H₆⁵⁺ as a pentagonal pyramid: a lower bound from the local energy of a combination of Slater functions

An electron moves around these fixed nuclei, with positions (x, y, z) in bohr:
  1: charge 1 at (0, 0, 0.367)
  2: charge 1 at (0.681, 0, −0.073)
  3: charge 1 at (0.21, 0.647, −0.073)
  4: charge 1 at (−0.551, 0.4, −0.073)
  5: charge 1 at (−0.551, −0.4, −0.073)
  6: charge 1 at (0.21, −0.647, −0.073)
E is the ground-state energy. In atomic units, without the constant repulsion between the nuclei, H = −∇²/2 + V, where V is the sum over the nuclei of −(charge)/(distance from the nucleus). Write Δ for ∇².
A variational calculation with many Gaussians gives E ≈ −6.2418 (computed). The task is to prove a lower bound without a basis set.

Terms that are alike share a coefficient, and are written as sums:
  Σ is over all the nuclei
  Σ_A is over nucleus 1
  Σ_B is over nuclei 2, 3, 4, 5 and 6
  Σ_K is over the pairs (1, 2), (1, 3), (1, 4), (1, 5) and (1, 6), 0.81 apart
  Σ_L is over the pairs (2, 3), (2, 6), (3, 4), (4, 5) and (5, 6), 0.80 apart
  Σ_T is over the triples (1, 2, 3), (1, 2, 6), (1, 3, 4), (1, 4, 5) and (1, 5, 6)
Inside a sum, a, b and d are the electron's distances from the first, second and third nucleus. So |∇a| = 1 and Δa = 2/a, and c = ∇a·∇b is the cosine of the angle between the directions to the two nuclei. Also r² = x² + y² + z².

For a positive function P, which may have cusps but no kink across a surface, the local energy of φ = P is
  W = Hφ/φ = V − ΔP/(2P).
For any state ψ, integration by parts gives ⟨ψ|H − W|ψ⟩ = ∫|∇ψ − ψ∇φ/φ|²/2 ≥ 0, so E ≥ inf W (Barta's inequality). If P is a linear combination of fixed functions, W ≥ a given bound is one linear constraint on the coefficients for each point, so the best bound comes from linear programs, and needs no integrals. Only a few constraints are active. Adding a multiple of f to P changes W at the rate ((V − W)f − Δf/2)/P. The sum of these rates, weighted by the active constraints' Lagrange multipliers, is the rate at which the best bound starts to change, so it gives the coefficient's sign. The exception is an f that outgrows P far away, as a negative coefficient would then make P negative. Limits are for ε → 0⁺. Where W diverges, the constraint is that its leading coefficient is not negative, and the rates are those of that coefficient. The rates use the printed coefficients. Multipliers and optimized values are only computed. The multipliers add up to 1, apart from those where W diverges, and negligible ones are left out. “Proved” means that P > 0 and W ≥ the bound were verified for all configurations by interval arithmetic on boxes, with 1/r as a coordinate far away, and with each pole bounded through its coefficient. Proved bounds are rounded down, and the gaps and their percentages come from the bounds and E as printed.

Far away, W tends to −k²/2 if P falls off as exp(−kr), so the bound can only approach E if k ≤ √(−2E) ≈ 3.53. Start with equal orbitals on all the nuclei, P = Σ(exp(−3a)). At a nucleus, W has a pole with coefficient 3/P minus the charge. For one nucleus of each kind:
  nucleus 1: P ≈ 1.440, coefficient 1.083
  nucleus 2: P ≈ 1.310, coefficient 1.290
No pole is negative, and E ≥ −9.1 is proved, which leaves a gap of 2.9 to the computed E. W is lowest at (0, 0, −0.1), 0.47 from nucleus 1, which is constraint (1).

Each new term comes from a scan of simple ones, with exponents and constants sized from the variational calculation. Every candidate in turn is added, with all the coefficients roughly optimized, and is set aside if that fails or makes them very large. One of the rest is picked by how close its bound comes to the computed E, with a penalty for a long formula. The other candidates shown are sampled afterwards, favouring those that gain, but leaving out any that beat it or nearly tie. Pairs of the candidates shown are tried too, though some may be skipped. A pair is kept only if it looks clearly better than those tried that include the term picked and have no tiny coefficient. The search also tries dropping a term that it added earlier. These tries are reported only when they are adopted.

Round 1. About 70 candidates are tried for a term βf, including these:
  f = Σ_A(a exp(−3a)), Δf = Σ_A((2/a − 12 + 9a) exp(−3a)). It outgrows P far away, so β ≥ 0.
  f = exp(−3√(0.5 + r²)), Δf = (9r²/(0.5 + r²) + 3r²/((0.5 + r²)√(0.5 + r²)) − 9/√(0.5 + r²)) exp(−3√(0.5 + r²)).
  f = exp(−4√(1 + r²)), Δf = (16r²/(1 + r²) + 4r²/((1 + r²)√(1 + r²)) − 12/√(1 + r²)) exp(−4√(1 + r²)).
  f = Σ_A(exp(−3a)/(2 + a)), Δf = Σ_A((−6/(a(2 + a)) + 9/(2 + a) − 2/(a(2 + a)²) + 6/(2 + a)² + 2/(2 + a)³) exp(−3a)).
  f = Σ_K((a² − b²) exp(−4a)), Δf = Σ_K((−24a + 8b²/a + 16a² − 16b² + 16bc) exp(−4a)).
  f = r² exp(−3√(0.5 + r²)), Δf = (6 + 9r⁴/(0.5 + r²) + 3r⁴/((0.5 + r²)√(0.5 + r²)) − 21r²/√(0.5 + r²)) exp(−3√(0.5 + r²)). It outgrows P far away, so β ≥ 0.
With all the coefficients optimized again:
  f | rate at (1) | best β | bound
  Σ_A(a exp(−3a)) | 0.42 | 1.6 | −8.48
  exp(−3√(0.5 + r²)) | 0.75 | 14 | −6.98
  exp(−4√(1 + r²)) | 0.11 | 87 | −6.85
  Σ_A(exp(−3a)/(2 + a)) | 0.11 | 5.0 | −8.91
  Σ_K((a² − b²) exp(−4a)) | 3.0 | 0.14 | −8.61
  r² exp(−3√(0.5 + r²)) | −0.38 | no gain (meaning under about 1% of what is left to gain)
Keep exp(−4√(1 + r²)), so that P = Σ(exp(−3a)) + β exp(−4√(1 + r²)).
With β = 87, E ≥ −6.85 is proved, which leaves a gap of 0.61.
At the optimum, the active constraints are:
  (1) (−0.6, 0, 0), 0.41 from nuclei 4 and 5: multiplier 0.87
  (2) (0, 0, 0.25), 0.12 from nucleus 1: multiplier 0.13

Round 2. About 70 candidates are tried for a term γf, including these:
  f = exp(−4√(0.5 + r²)), Δf = (16r²/(0.5 + r²) + 4r²/((0.5 + r²)√(0.5 + r²)) − 12/√(0.5 + r²)) exp(−4√(0.5 + r²)).
  f = Σ_A(exp(−4a)), Δf = Σ_A((16 − 8/a) exp(−4a)).
  f = Σ_A(exp(−10a)), Δf = Σ_A((100 − 20/a) exp(−10a)).
  f = Σ_K((b² − a²) exp(−4b)), Δf = Σ_K((8a²/b − 24b − 16a² + 16ac + 16b²) exp(−4b)).
  f = r² exp(−3√(0.5 + r²)). It outgrows P far away, so γ ≥ 0.
  f = Σ_T(exp(−a − b − d)).
  f = Σ_A(exp(−3a)), Δf = Σ_A((9 − 6/a) exp(−3a)).
With all the coefficients optimized again:
  f | rates at (1), (2) | weighted sum | best γ | bound
  exp(−4√(0.5 + r²)) | 0.00077, −0.029 | −0.0031 | no gain
  Σ_A(exp(−4a)) | −0.16, 4.2 | 0.41 | 0.070 | −6.82
  Σ_A(exp(−10a)) | −0.020, 3.2 | 0.40 | 0.11 | −6.81
  Σ_K((b² − a²) exp(−4b)) | 0.81, 0.029 | 0.71 | 0.34 | −6.60
  r² exp(−3√(0.5 + r²)) | −0.024, −0.11 | −0.035 | no gain
  Σ_T(exp(−a − b − d)) | 0.28, 0.66 | 0.33 | 2.8 | −6.53
  Σ_A(exp(−3a)) | −0.18, 3.4 | 0.29 | 0.084 | −6.83
Keep Σ_T(exp(−a − b − d)), so that P = Σ(exp(−3a)) + β exp(−4√(1 + r²)) + γ Σ_T(exp(−a − b − d)).
With γ = 3 and β = 80, E ≥ −6.55 is proved, which leaves a gap of 0.31.
At the optimum, the active constraints are:
  (1) (−0.6, 0, −0.2), 0.42 from nuclei 4 and 5: multiplier 0.58
  (2) (−0.4, 0.29, −0.23), 0.24 from nucleus 4: multiplier 0.42

Round 3. So far k = 3. Try other values in P = Σ(exp(−ka)) + β exp(−4√(1 + r²)) + γ Σ_T(exp(−ka/3 − kb/3 − kd/3)), with k/3 rounded up to two digits, optimizing the coefficients for each:
  k = 2.5: set aside (meaning that the optimization failed, or made a coefficient far larger)
  k = 2.8: −6.641
  k = 3: −6.535
  k = 3.3: −6.790
  k = 3.5: −7.310
So k stays at 3.

Round 4. About 70 candidates are tried for a term δf, including these:
  f = Σ_L(ab exp(−1.5a − 1.5b)), Δf = Σ_L((2a/b + 2b/a − 6a − 6b + 2c + 4.5ab − 3ac − 3bc + 4.5abc) exp(−1.5a − 1.5b)). It outgrows P far away, so δ ≥ 0.
  f = z exp(−3√(0.5 + r²))/(0.5 + r²), Δf = (−15z/((0.5 + r²)√(0.5 + r²)) − 10z/(0.5 + r²)² + 9r²z/(0.5 + r²)² + 15r²z/((0.5 + r²)²√(0.5 + r²)) + 8r²z/(0.5 + r²)³) exp(−3√(0.5 + r²)).
  f = z² exp(−3√(0.5 + r²))/(0.5 + r²), Δf = (2/(0.5 + r²) − 21z²/((0.5 + r²)√(0.5 + r²)) − 14z²/(0.5 + r²)² + 9r²z²/(0.5 + r²)² + 15r²z²/((0.5 + r²)²√(0.5 + r²)) + 8r²z²/(0.5 + r²)³) exp(−3√(0.5 + r²)).
  f = Σ_L((a − b) exp(−3a) + (b − a) exp(−3b)), Δf = Σ_L((2/a − 2/b − 12 + 6b/a + 9a − 9b + 6c) exp(−3a) + (−2/a + 2/b − 12 + 6a/b − 9a + 9b + 6c) exp(−3b)).
With all the coefficients optimized again:
  f | rates at (1), (2) | weighted sum | best δ | bound
  Σ_L(ab exp(−1.5a − 1.5b)) | −0.061, −0.27 | −0.15 | no gain
  z exp(−3√(0.5 + r²))/(0.5 + r²) | −0.017, −0.027 | −0.021 | −3.8 | −6.473
  z² exp(−3√(0.5 + r²))/(0.5 + r²) | −0.014, −0.011 | −0.013 | −2.2 | −6.512
  Σ_L((a − b) exp(−3a) + (b − a) exp(−3b)) | 0.92, 0.041 | 0.55 | 0.24 | −6.384
Keep Σ_L((a − b) exp(−3a) + (b − a) exp(−3b)), so that P = Σ(exp(−3a)) + β exp(−4√(1 + r²)) + γ Σ_T(exp(−a − b − d)) + δ Σ_L((a − b) exp(−3a) + (b − a) exp(−3b)).
With δ = 0.236, γ = 1.1 and β = 40, E ≥ −6.389 is proved, which leaves a gap of 0.15.
At the optimum, the active constraints are:
  (1) (0.1, 0.4, −0.1), 0.27 from nucleus 3: multiplier 1
  (2) (0.21 + ε, 0.647, −0.073), on nucleus 3: the coefficient of 1/ε in W, multiplier 0.37

Round 5. About 70 candidates are tried for a term ηf, including these:
  f = Σ_K((b − a) exp(−3b)), Δf = Σ_K((−2/a + 2/b − 12 + 6a/b − 9a + 9b + 6c) exp(−3b)).
  f = Σ_B(exp(−3a)), Δf = Σ_B((9 − 6/a) exp(−3a)).
  f = Σ_L(exp(−1.5a − 1.5b)/(a + b)), Δf = Σ_L((−3/(a(a + b)) − 3/(b(a + b)) + 4.5(1 + c)/(a + b) − 2/(a(a + b)²) − 2/(b(a + b)²) + 6(1 + c)/(a + b)² + 4(1 + c)/(a + b)³) exp(−1.5a − 1.5b)).
  f = Σ_K(b exp(−3a)), Δf = Σ_K((2/b − 6b/a + 9b − 6c) exp(−3a)). It outgrows P far away, so η ≥ 0.
  f = Σ_K((a − b) exp(−3a)), Δf = Σ_K((2/a − 2/b − 12 + 6b/a + 9a − 9b + 6c) exp(−3a)).
With all the coefficients optimized again:
  f | rates at (1), (2) | weighted sum | best η | bound
  Σ_K((b − a) exp(−3b)) | 0.60, −1.4 | 0.082 | no gain
  Σ_B(exp(−3a)) | −0.12, 0.95 | 0.23 | 0.43 | −6.313
  Σ_L(exp(−1.5a − 1.5b)/(a + b)) | 0.64, 0.68 | 0.89 | 0.035 | −6.366
  Σ_K(b exp(−3a)) | −1.3, −0.25 | −1.4 | no gain
  Σ_K((a − b) exp(−3a)) | 1.0, 0.054 | 1.0 | 0.065 | −6.318
Keep Σ_B(exp(−3a)), so that P = Σ(exp(−3a)) + β exp(−4√(1 + r²)) + γ Σ_T(exp(−a − b − d)) + δ Σ_L((a − b) exp(−3a) + (b − a) exp(−3b)) + η Σ_B(exp(−3a)).
With η = 0.43, δ = 0.337, γ = 1.66 and β = 63, E ≥ −6.315 is proved, which leaves a gap of 0.073.

In all, P = Σ(exp(−3a)) + 63 exp(−4√(1 + r²)) + 1.66 Σ_T(exp(−a − b − d)) + 0.337 Σ_L((a − b) exp(−3a) + (b − a) exp(−3b)) + 0.43 Σ_B(exp(−3a))
gives E ≥ −6.315. The gap is 1.2% of the binding energy, −E.